Closing an energy window from both sides: 8 electrons in 7 orbitals of the molecule C[AsH2]

The molecule CH₅As (SMILES C[AsH2]). Bond lengths in Å: C–As 1.97; As–H6, As–H7 1.50. We keep 8 electrons in 7 localized RHF/def2-SVP orbitals, and freeze the other 36. Filled in the mean field: 1 = σ(C–As), 2 = σ(As–H6), 3 = σ(As–H7), 4 = sp(As). Empty: 5 = σ*(C–As), 6 = σ*(As–H6), 7 = σ*(As–H7).

H = Σ h_pq E_pq + ½ Σ (pq|rs)(E_pq E_rs − δ_qr E_ps), where E_pq = a_p†a_q + b_p†b_q, and a and b annihilate up and down electrons. Our bounds are for this finite model, defined by these rounded integrals, with h_pq = h_qp, (pq|rs) = (qp|rs) = (rs|pq) and all others zero. Repulsion integrals under 15 were replaced by their mean field. All energies are in millihartree.
h11 = −2932, h22 = −2942, h33 = −2942, h44 = −2771, h55 = −2299, h66 = −2335, h77 = −2335, h12 = −73, h13 = −73, h14 = −130, h15 = 221, h16 = −47, h17 = −47, h23 = −113, h24 = −131, h25 = 48, h26 = −177, h27 = −51, h34 = −131, h35 = 48, h36 = −51, h37 = −177, h45 = 106, h46 = −114, h47 = −114, h56 = 4, h57 = 4, h67 = −17
(11|11) = 570, (11|22) = 294, (11|33) = 294, (11|44) = 305, (11|55) = 466, (11|66) = 301, (11|77) = 301, (22|22) = 579, (22|33) = 302, (22|44) = 307, (22|55) = 294, (22|66) = 488, (22|77) = 306, (33|33) = 579, (33|44) = 307, (33|55) = 294, (33|66) = 306, (33|77) = 488, (44|44) = 488, (44|55) = 326, (44|66) = 337, (44|77) = 337, (55|55) = 429, (55|66) = 300, (55|77) = 300, (66|66) = 461, (66|77) = 310, (77|77) = 461
(14|14) = 15, (15|15) = 113, (24|24) = 16, (26|26) = 119, (34|34) = 16, (37|37) = 119, (45|45) = 38, (46|46) = 40, (47|47) = 40, (56|56) = 15, (57|57) = 15, (67|67) = 15
(11|14) = 25, (11|15) = 71, (11|25) = −24, (11|26) = 41, (11|35) = −24, (11|37) = 41, (11|45) = −53, (11|56) = −22, (11|57) = −22, (22|15) = −47, (22|16) = 24, (22|23) = 15, (22|24) = 23, (22|26) = −83, (22|36) = 25, (22|37) = 40, (22|46) = 57, (22|56) = −16, (22|67) = 19, (33|15) = −47, (33|17) = 24, (33|23) = 15, (33|26) = 40, (33|27) = 25, (33|34) = 23, (33|37) = −83, (33|47) = 57, (33|57) = −16, (33|67) = 19, (44|15) = −64, (44|26) = 60, (44|37) = 60, (44|56) = 16, (44|57) = 16, (55|15) = 53, (55|26) = 40, (55|37) = 40, (55|45) = −29, (66|15) = −46, (66|16) = 15, (66|26) = −65, (66|36) = 16, (66|37) = 42, (66|46) = 33, (77|15) = −46, (77|17) = 15, (77|26) = 42, (77|27) = 16, (77|37) = −65, (77|47) = 33
(14|45) = −21, (24|46) = 21, (34|47) = 21

We want a narrow window on the energy E of the lowest singlet. Is the lower bound or the trial state more at fault? The variational 2-RDM (two-electron reduced density matrix) lower bound, or bootstrap, is a semidefinite program. Its unknowns are the one- and two-body moments (expectation values), and it minimizes ⟨H⟩ under conditions that the true state meets. The moments that it finds, the minimizer, need not be those of any state. They can be taken real, and averaged over spin rotations. We start with the sum rules ⟨N⟩ = 8, ⟨E_pq N⟩ = 8⟨E_pq⟩ and ⟨S²⟩ = 0, and with ⟨O†O⟩ ≥ 0 for every O that removes two electrons (the P condition), adds two (Q) or moves one (G). At each step we try further conditions, going on to larger ones, up to a limit, if none gains much. We shortlist them by their results, and from that list keep the cheapest that gains at least half as much as the best. We then try some larger trial states, and take the smallest that would gain more than that condition did. As if full CI were out of reach, we allow at most 416 coefficients.

For orbital 1, say, α1 = a1†a1, β1 = b1†b1, α1′ = 1 − α1, n1 = E11, and m1 = 2 − n1. A configuration lists the number of electrons in each orbital. The upper bound comes from a cheap configuration-interaction (CI) trial state, here CI in the configurations 2222000, 2022020, 2202002, 0222200, 2220020, 2220002, 2220200 and 1222100, at −13852.339. Its main configurations, with their weights rounded down, are 2222000 97.1%, 2022020 0.87%, 2202002 0.87%, 0222200 0.85%, 2220200 0.07%, 2220020 0.06%. We start from the minimizer's likeliest configuration, and add others, now and later, in order of their gains in perturbation theory. Numbers are computed in floating point unless they are called proved. Proved bounds are rounded outwards. Unproved energies and gains can be off by 1 in their last digit, as we round them so that they add up. Working uses the printed numbers, an expectation value given without working uses the unrounded moments, and a 0 may be a small number rounded.

Step 1. P, Q and G give −13857.105, which leaves a gap of 4.766. We show a few of the moments, rounded, in units of 10⁻⁴. We mostly pick ones that differ a lot from the trial state's, or that a test below depends on.
moment | meaning | trial state | minimizer
m2n5 | holes in σ(As–H6) times electrons in σ*(C–As) | 0 | 348
n5n6 | electrons in σ*(C–As) times electrons in σ*(As–H6) | 0 | 384
n5n7 | electrons in σ*(C–As) times electrons in σ*(As–H7) | 0 | 384
n6n7 | electrons in σ*(As–H6) times electrons in σ*(As–H7) | 0 | 357
E51² | a pair from σ(C–As) to σ*(C–As) | −1823 | −2048
E62² | a pair from σ(As–H6) to σ*(As–H6) | −1846 | −2073
E73² | a pair from σ(As–H7) to σ*(As–H7) | −1846 | −2073
Against the trial state, the minimizer changes the terms of H that move no electrons by +12.05. Among the others, it saves most on moving a pair from σ(As–H6) to σ*(As–H6) (−2.70), then a pair from σ(As–H7) to σ*(As–H7) (−2.70), then a pair from σ(C–As) to σ*(C–As) (−2.54).
With K = n5 + n6 + n7 electrons excited, ⟨K(K − 1)⟩/⟨K⟩ would be 1 for double excitations alone. It is 1.00 in the trial state and 3.84 in the minimizer, whose excitations come in larger bunches.

Erdahl's T1 condition is ⟨O†O + OO†⟩ ≥ 0 for any sum O of products of three annihilators. The three-body terms cancel. T2 is like T1, but for products of a creator followed by two annihilators. The negative eigenvalues of the whole T1 matrix, over spin orbitals, add up to −1843 in those units, with most weight on products of the orbitals 166 (6%), 177 (6%), 255 (6%) and 355 (6%). Those of T2 add up to −11141, led by 6†25 (4%), 7†35 (4%), 5†16 (4%) and 5†17 (4%).

To find the numbered tests, we scan thousands of simple inequalities at the minimizer, and pick a few that it breaks, favouring short ones with a large estimated gain.

(1) This tests the amplitude for moving a pair from σ(C–As) to σ*(C–As) with the T1 operators u = a2a5b5, v = a1b1a2 and w = a2a4b4, writing (u,v) for ⟨u†v + vu†⟩.
(u,u) = ⟨α2α5β5 + α2′α5′β5′⟩ = ⟨α2′ − α2′α5 − α2′β5 + α5β5⟩ = 115 − 87 − 87 + 127 = 68
(v,v) = ⟨α1β1α2 + α1′β1′α2′⟩ = ⟨1 − α1′ − β1′ − α2′ + α1′β1′ + α1′α2′ + β1′α2′⟩ = 10000 − 112 − 112 − 115 + 107 + 76 + 77 = 9921
(w,w) = ⟨α2α4β4 + α2′α4′β4′⟩ = ⟨1 − α2′ − α4′ − β4′ + α2′α4′ + α2′β4′ + α4′β4′⟩ = 10000 − 115 − 50 − 50 + 22 + 25 + 42 = 9874
(u,v) = ⟨a5†b5†b1a1⟩ = −1024
(u,w) = ⟨a5†b5†b4a4⟩ = −378
(v,w) = ⟨a4†b4†b1a1⟩ = 38
For O = 20u + 2v + w, (O,O) = 400(68) + 4(9921) + 9874 + 80(−1024) + 40(−378) + 4(38) = −20130, which is impossible. The trial state gives 37986. Mixing in 20130/58116 ≈ 35% of the trial state would repair it, so alone it can close at most that much of the gap.

Three sets in braces give the orbitals for each of O's three factors. Doublet or quartet limits O to that spin. We can ask that a few orbitals have a positive reduced density matrix, with only the electron numbers and spins that the other orbitals can complete. Its higher moments are new unknowns, shared with any other condition on those orbitals.
A condition's cost is its number of Lagrange multipliers: one for an equation or inequality, and r(r + 1)/2 for each spin block with r rows, which makes 3724 for P, Q and G. Its least eigenvalue is that of its matrix at the current minimizer, in the moments' units, with a row for each distinct product of operators. Its gain is the rise in the bound when we add it and solve again. A density matrix has a row for each allowed state. Higher moments are chosen to make the least eigenvalue as large as possible, even where kept conditions share them.
To search for good orbitals for a type of condition, we estimate the gains of many choices, solve with up to three of the most promising, and list the best. Other candidates may just take the orbitals of a numbered test. In all we solve with 12 conditions, and list 6.
condition | cost | least eigenvalue | gain
(1) alone | 1 | – | 0.025
(1) with any coefficients | 6 | −51 | 0.027
density matrices of {1,5,6}, {2,5,6} and {3,5,7} | 315 | −8.5 | 0.570
T2 on {1,2,5,7}†{1,5}{1,2,5} | 606 | −93 | 0.118
doublet T1 on {1,2,6}{1,3,7}{2,3,6,7} | 666 | −57 | 0.147
T1 on {1,2,4}{1,2,5,6}{2,4,5,6} | 796 | −61 | 0.448
We keep the density matrices of {1,5,6}, {2,5,6} and {3,5,7}, and the gap falls to 4.196.

We can also lower the upper bound. The trial state has 8 coefficients, one for each spin-adapted configuration, and we try some with more.
trial state | coefficients | fall in energy
CISD (up to two electrons moved from 2222000) | 91 | 1.845
multireference CISD (up to two electrons moved from 2222000, 2022020 or 2202002) | 202 | 2.645
CI with at most two singly occupied orbitals | 245 | 2.701
CISDT (up to three electrons moved from 2222000) | 255 | 1.856
We move to CISD (up to two electrons moved from 2222000), at −13854.184, and the gap falls to 2.351.

Step 2. The unit is now 10⁻⁵.
moment | meaning | trial state | minimizer
m3n6 | holes in σ(As–H7) times electrons in σ*(As–H6) | 19 | 2693
m4n5 | holes in sp(As) times electrons in σ*(C–As) | 457 | 1251
m4n6 | holes in sp(As) times electrons in σ*(As–H6) | 408 | 1435
n6n7 | electrons in σ*(As–H6) times electrons in σ*(As–H7) | 3 | 3360
E73² | a pair from σ(As–H7) to σ*(As–H7) | −19207 | −20569
⟨K(K − 1)⟩/⟨K⟩ is 2.18, against 1.00 in the trial state.

The negative eigenvalues of T1 add up to −9917, led by 456 (11%), 236 (9%), 237 (7%) and 137 (6%). Those of T2 add up to −47820, led by 7†36 (5%), 6†27 (4%), 6†26 (3%) and 7†37 (3%).

(2) X = α5 + α6 − α4′ takes integer values, so X(X − 1) ≥ 0.
⟨½X(X − 1)⟩ = ⟨α4′ − α4′α5 − α4′α6 + α5α6⟩ = 487 − 314 − 359 + 106 = −80, which is impossible. The trial state gives 103. So alone it can close at most 80/183 ≈ 44% of the gap.

(3) This tests the amplitude for moving an electron from σ*(As–H6) to σ*(As–H7) with the T1 operators u = a2a3b6 and v = a2a3b7.
(u,u) = ⟨α2α3β6 + α2′α3′β6′⟩ = ⟨β6 + α2′α3′ − α2′β6 − α3′β6⟩ = 1287 + 459 − 1112 − 671 = −37, which is already impossible
(v,v) = ⟨α2α3β7 + α2′α3′β7′⟩ = ⟨β7 + α2′α3′ − α2′β7 − α3′β7⟩ = 1304 + 459 − 620 − 1124 = 19
(u,v) = ⟨b7†b6 − b7†b6α2′ − b7†b6α3′⟩ = −124 − 17 − 19 = −160
For O = u + v, (O,O) = −37 + 19 + 2(−160) = −338, which is impossible. The trial state gives 183.

Braces limit O to some orbitals.
We solve with 11 conditions, and list 7.
condition | cost | least eigenvalue | gain
(2) alone | 1 | – | 0.030
T2 on {6,7}†{2,3}{6,7} | 172 | −129 | 0.123
T1 on {2,3,6,7} | 220 | −273 | 0.182
density matrices of {1,2,4}, {1,4,5}, {2,6,7} and {3,6,7} | 420 | −70 | 0.627
T1 on {6,7}{2,4,7}{2,3,4,6} | 480 | −219 | 0.324
T1 on {1,2,4}{1,2,5,6}{2,4,5,6} | 796 | −208 | 0.292
density matrix of {2,4,6,7} | 902 | −19 | 0.614
We keep the density matrices of {1,2,4}, {1,4,5}, {2,6,7} and {3,6,7}, and the gap falls to 1.724.

trial state | coefficients | fall in energy
the same CI with 2002022, 0022220 and 0202202 added | 94 | 0.659
multireference CISD (up to two electrons moved from 2222000 or 2022020) | 148 | 0.511
CI with at most two singly occupied orbitals | 245 | 0.856
CISDT (up to three electrons moved from 2222000) | 255 | 0.011
We move to the same CI with 2002022, 0022220 and 0202202 added, at −13854.843, and the gap falls to 1.065.

Step 3.
moment | meaning | trial state | minimizer
m3m4 | holes in σ(As–H7) times holes in sp(As) | 38 | 564
m4n7 | holes in sp(As) times electrons in σ*(As–H7) | 409 | 1011
n6n7 | electrons in σ*(As–H6) times electrons in σ*(As–H7) | 40 | 627
E75 | an electron from σ*(C–As) to σ*(As–H7) | 54 | 221
E73² | a pair from σ(As–H7) to σ*(As–H7) | −19918 | −20336
Against the trial state, the minimizer changes the terms of H that move no electrons by +3.77. Among the others, it saves most on moving a pair from σ(As–H7) to σ*(As–H7) (−0.50), then a pair from σ(As–H6) to σ*(As–H6) (−0.48), then a pair from sp(As) to σ*(As–H7) (−0.44).
⟨K(K − 1)⟩/⟨K⟩ is 1.39, against 1.03 in the trial state.

The negative eigenvalues of T1 add up to −4697, led by 467 (11%), 456 (10%), 457 (8%) and 237 (7%). Those of T2 add up to −18653, led by 4†23 (4%), 2†47 (3%), 3†46 (3%) and 2†45 (3%).

(4) This tests the amplitude for moving an electron from σ*(C–As) to σ*(As–H7) with the T2 operators u = b7†a1a7, v = b7†a1a5 and w = b7†a1a6.
(u,u) = ⟨α1α7β7′ + α1′α7′β7⟩ = ⟨α7 − α1′α7 + α1′β7 − α7β7⟩ = 25
(v,v) = ⟨α1α5β7′ + α1′α5′β7⟩ = ⟨α5 − α1′α5 + α1′β7 − α5β7⟩ = 127
(w,w) = ⟨α1α6β7′ + α1′α6′β7⟩ = ⟨α6 − α1′α6 + α1′β7 − α6β7⟩ = 1096
(u,v) = ⟨a7†a5 − a7†a5α1′ − a7†a5β7⟩ = 83
(u,w) = ⟨a7†a6 − a7†a6α1′ − a7†a6β7⟩ = −73
(v,w) = ⟨a6†a5 − a6†a5α1′ − a6†a5β7⟩ = 136
For O = 9u − 5v + w, (O,O) = 81(25) + 25(127) + 1096 − 90(83) + 18(−73) − 10(136) = −3848, which is impossible. The trial state gives 3073.

(5) This tests the amplitude for moving an electron from σ*(C–As) to σ*(As–H7) with the T1 operators u = b4a5a6, v = b4a5a7 and w = b4a6a7.
(u,u) = ⟨β4α5α6 + β4′α5′α6′⟩ = ⟨β4′ − β4′α5 − β4′α6 + α5α6⟩ = 434 − 207 − 249 + 101 = 79
(v,v) = ⟨β4α5α7 + β4′α5′α7′⟩ = ⟨β4′ − β4′α5 − β4′α7 + α5α7⟩ = 434 − 207 − 252 + 118 = 93
(w,w) = ⟨β4α6α7 + β4′α6′α7′⟩ = ⟨β4′ − β4′α6 − β4′α7 + α6α7⟩ = 434 − 249 − 252 + 151 = 84
(u,v) = ⟨−a7†a6β4′ + a7†a6α5⟩ = −(−7) + 70 = 77
(u,w) = ⟨a7†a5β4′ − a7†a5α6⟩ = 90 − (−53) = 143
(v,w) = ⟨−a6†a5β4′ + a6†a5α7⟩ = −89 + (−29) = −118
For O = u − v − w, (O,O) = 79 + 93 + 84 − 2(77) − 2(143) + 2(−118) = −420, which is impossible. The trial state gives 246.

Three-positivity is ⟨O†O⟩ ≥ 0 for every O with terms of degree one and three, with the three-body moments as new unknowns.
We solve with 14 conditions, and list 8.
condition | cost | least eigenvalue | gain
(4) with any coefficients | 6 | −37 | 0.016
T2 on {7}†{1}{5,6,7} | 27 | −37 | 0.019
T1 on {4,5,6,7} | 220 | −155 | 0.017
density matrices of {2,3,4}, {2,4,6} and {3,4,7} | 315 | −10 | 0.305
T1 on {3,4}{2,4,7}{3,6,7} | 396 | −82 | 0.112
density matrix of {2,4,6,7} | 902 | −3.3 | 0.243
three-positivity on {2,4,6} | 1094 | −140 | 0.107
T2 on {1,2,3,4}†{2,3}{1,2,4} | 1200 | −134 | 0.109
We keep the density matrices of {2,3,4}, {2,4,6} and {3,4,7}, and the gap falls to 0.760.

trial state | coefficients | fall in energy
the same CI with 2020220, 2200202, 2200022 and 2020022 added | 98 | 0.082
the same CI with 2020220, 2200202, 2200022, 2020022, 0220220, 0220202, 1021220 and 1201202 added | 102 | 0.141
multireference CISD (up to two electrons moved from 2222000, 2022020 or 2202002) | 202 | 0.141
CI with at most two singly occupied orbitals | 245 | 0.197
The condition gained more, so the trial state stays.

Step 4. The unit is now 10⁻⁴.
moment | meaning | trial state | minimizer
m1n5 | holes in σ(C–As) times electrons in σ*(C–As) | 403 | 422
m1n7 | holes in σ(C–As) times electrons in σ*(As–H7) | 5 | 59
n5n7 | electrons in σ*(C–As) times electrons in σ*(As–H7) | 4 | 49
E62² | a pair from σ(As–H6) to σ*(As–H6) | −1992 | −2026
E73² | a pair from σ(As–H7) to σ*(As–H7) | −1992 | −2031
⟨K(K − 1)⟩/⟨K⟩ is 1.30, against 1.03 in the trial state.

The negative eigenvalues of T1 add up to −288, led by 157 (14%), 137 (9%), 156 (8%) and 256 (7%). Those of T2 add up to −1128, led by 1†26 (3%), 5†15 (3%), 3†15 (2%) and 7†37 (2%).

(6) This tests the amplitude for moving an electron from σ*(As–H6) to σ*(As–H7) with the T1 operators u = a1a5a6 and v = a1a5a7.
(u,u) = ⟨α1α5α6 + α1′α5′α6′⟩ = ⟨α1′ − α1′α5 − α1′α6 + α5α6⟩ = 107 − 105 − 6 + 6 = 2
(v,v) = ⟨α1α5α7 + α1′α5′α7′⟩ = ⟨α1′ − α1′α5 − α1′α7 + α5α7⟩ = 107 − 105 − 15 + 12 = −1, which is already impossible
(u,v) = ⟨−a7†a6α1′ + a7†a6α5⟩ = −(−1) + 6 = 7
For O = u − v, (O,O) = 2 + (−1) − 2(7) = −13, which is impossible. The trial state gives 0.5.

We solve with 9 conditions, and list 5.
condition | cost | least eigenvalue | gain
T1 on {3,5}{1,5,7}{1,6,7} | 370 | −9.6 | 0.066
density matrices of {1,3,5}, {1,3,7}, {1,5,7} and {5,6,7} | 420 | −0.60 | 0.093
density matrix of {2,4,6,7} | 902 | −0.13 | 0.083
density matrix of {1,5,6,7} | 902 | −0.26 | 0.167
doublet T1 on {1,3,5}{1,4,5,7}{1,4,5,6,7} | 1485 | −11 | 0.105
We keep the density matrices of {1,3,5}, {1,3,7}, {1,5,7} and {5,6,7}, and the gap falls to 0.667.

trial state | coefficients | fall in energy
the same CI with 2020220, 2200202, 2200022 and 2020022 added | 98 | 0.082
the same CI with 2020220, 2200202, 2200022, 2020022, 0220220, 0220202, 1021220 and 1201202 added | 102 | 0.141
multireference CISD (up to two electrons moved from 2222000, 2022020 or 2202002) | 202 | 0.141
CI with at most two singly occupied orbitals | 245 | 0.197
We move to the same CI with 2020220, 2200202, 2200022, 2020022, 0220220, 0220202, 1021220 and 1201202 added, at −13854.984, and the gap falls to 0.526.

Step 5.
moment | meaning | trial state | minimizer
m1n5 | holes in σ(C–As) times electrons in σ*(C–As) | 406 | 421
m1n6 | holes in σ(C–As) times electrons in σ*(As–H6) | 5 | 28
n5n6 | electrons in σ*(C–As) times electrons in σ*(As–H6) | 5 | 35
n6n7 | electrons in σ*(As–H6) times electrons in σ*(As–H7) | 5 | 30
E62² | a pair from σ(As–H6) to σ*(As–H6) | −2000 | −2026
Against the trial state, the minimizer changes the terms of H that move no electrons by +2.32. Among the others, it saves most on moving a pair from σ(As–H6) to σ*(As–H6) (−0.31), then a pair from σ(As–H7) to σ*(As–H7) (−0.30), then a pair from σ(C–As) to σ*(C–As) (−0.27).
⟨K(K − 1)⟩/⟨K⟩ is 1.24, against 1.04 in the trial state.

The negative eigenvalues of T1 add up to −197, led by 156 (10%), 157 (10%), 246 (7%) and 237 (6%). Those of T2 add up to −857, led by 6†26 (2%), 2†15 (2%), 1†26 (2%) and 1†12 (2%).

(7) This tests the amplitude for moving an electron from σ*(As–H6) to σ*(As–H7) with the T1 operators u = a1b5a6 and v = a1b5a7.
(u,u) = ⟨α1β5α6 + α1′β5′α6′⟩ = ⟨α1′ − α1′β5 − α1′α6 + β5α6⟩ = 107 − 105 − 7 + 9 = 4
(v,v) = ⟨α1β5α7 + α1′β5′α7′⟩ = ⟨α1′ − α1′β5 − α1′α7 + β5α7⟩ = 107 − 105 − 7 + 8 = 3
(u,v) = ⟨−a7†a6α1′ + a7†a6β5⟩ = −(−4) + 2 = 6
For O = u − v, (O,O) = 4 + 3 − 2(6) = −5, which is impossible. The trial state gives 0.8.

T2′ extends T2 by letting each of its two squares add its own single annihilators, on any of the same orbitals, to O.
We solve with 20 conditions, and list 9. From a long list like this one we also drop some at random, but never the best of all.
condition | cost | least eigenvalue | gain
(7) with any coefficients | 3 | −2.4 | 0.005
T1 on {1}{5}{6,7} | 13 | −3.5 | 0.013
density matrix of {1,2,3,4} | 902 | −0.18 | 0.126
density matrix of {1,5,6,7} | 902 | −0.15 | 0.079
T1 on {1,2,5}{1,3,4,6}{2,3,4,5,6} | 2020 | −5.4 | 0.054
doublet T1 on {1,2,3,5,6}{1,2,4,5,6}{1,2,4,5,6} | 2145 | −6.1 | 0.080
T1 on {1,2,3,4,6,7} | 2695 | −6.1 | 0.123
T2 on {1,2,3,6,7}†{1,2,3}{5,6,7} | 5130 | −4.7 | 0.045
T2′ on {1,2,3,4,5,6,7}†{5,7}{1,2,3} | 5754 | −5.8 | 0.037
We keep the density matrix of {1,2,3,4}, and the gap falls to 0.400.

trial state | coefficients | fall in energy
the same CI with 0121220, 0211202, 2101022 and 2011022 added | 106 | 0.038
the same CI with 0121220, 0211202, 2101022, 2011022, 0002222, 0112220, 0112202, 1102022 and 1012022 added | 111 | 0.048
CI with at most two singly occupied orbitals | 245 | 0.056
The condition gained more, so the trial state stays.

We stop here, at our limit of five steps.

These five additions cost 2372. Leaving out each addition in turn would lose 0.209, 0.282, 0.145, 0.092 and 0.126. For comparison, with the last trial state, P, Q and G would leave 0.683 with all of T1 at a cost of 6958, or 0.089 with all of T2′ at a cost of 74781.

For the conditions that we kept, the Lagrange multipliers write H as a constant plus terms with nonnegative expectation values (a sum-of-squares certificate, too long to print). Rounding them and the trial state, checking in exact arithmetic and rounding the result outwards proves −13855.385 ≤ E ≤ −13854.983.
Evaluating the certificate in the trial state shows where the remaining gap is, rounded so as to add up: 0.061 in P, 0.047 in Q, 0.088 in G, 0.037 in the density matrices of {1,5,6}, {2,5,6} and {3,5,7}, 0.068 in the density matrices of {1,2,4}, {1,4,5}, {2,6,7} and {3,6,7}, 0.042 in the density matrices of {2,3,4}, {2,4,6} and {3,4,7}, 0.036 in the density matrices of {1,3,5}, {1,3,7}, {1,5,7} and {5,6,7} and 0.021 in the density matrix of {1,2,3,4}. Full CI, which is affordable here, gives −13855.063, so 0.079 of the gap is the trial state's own error.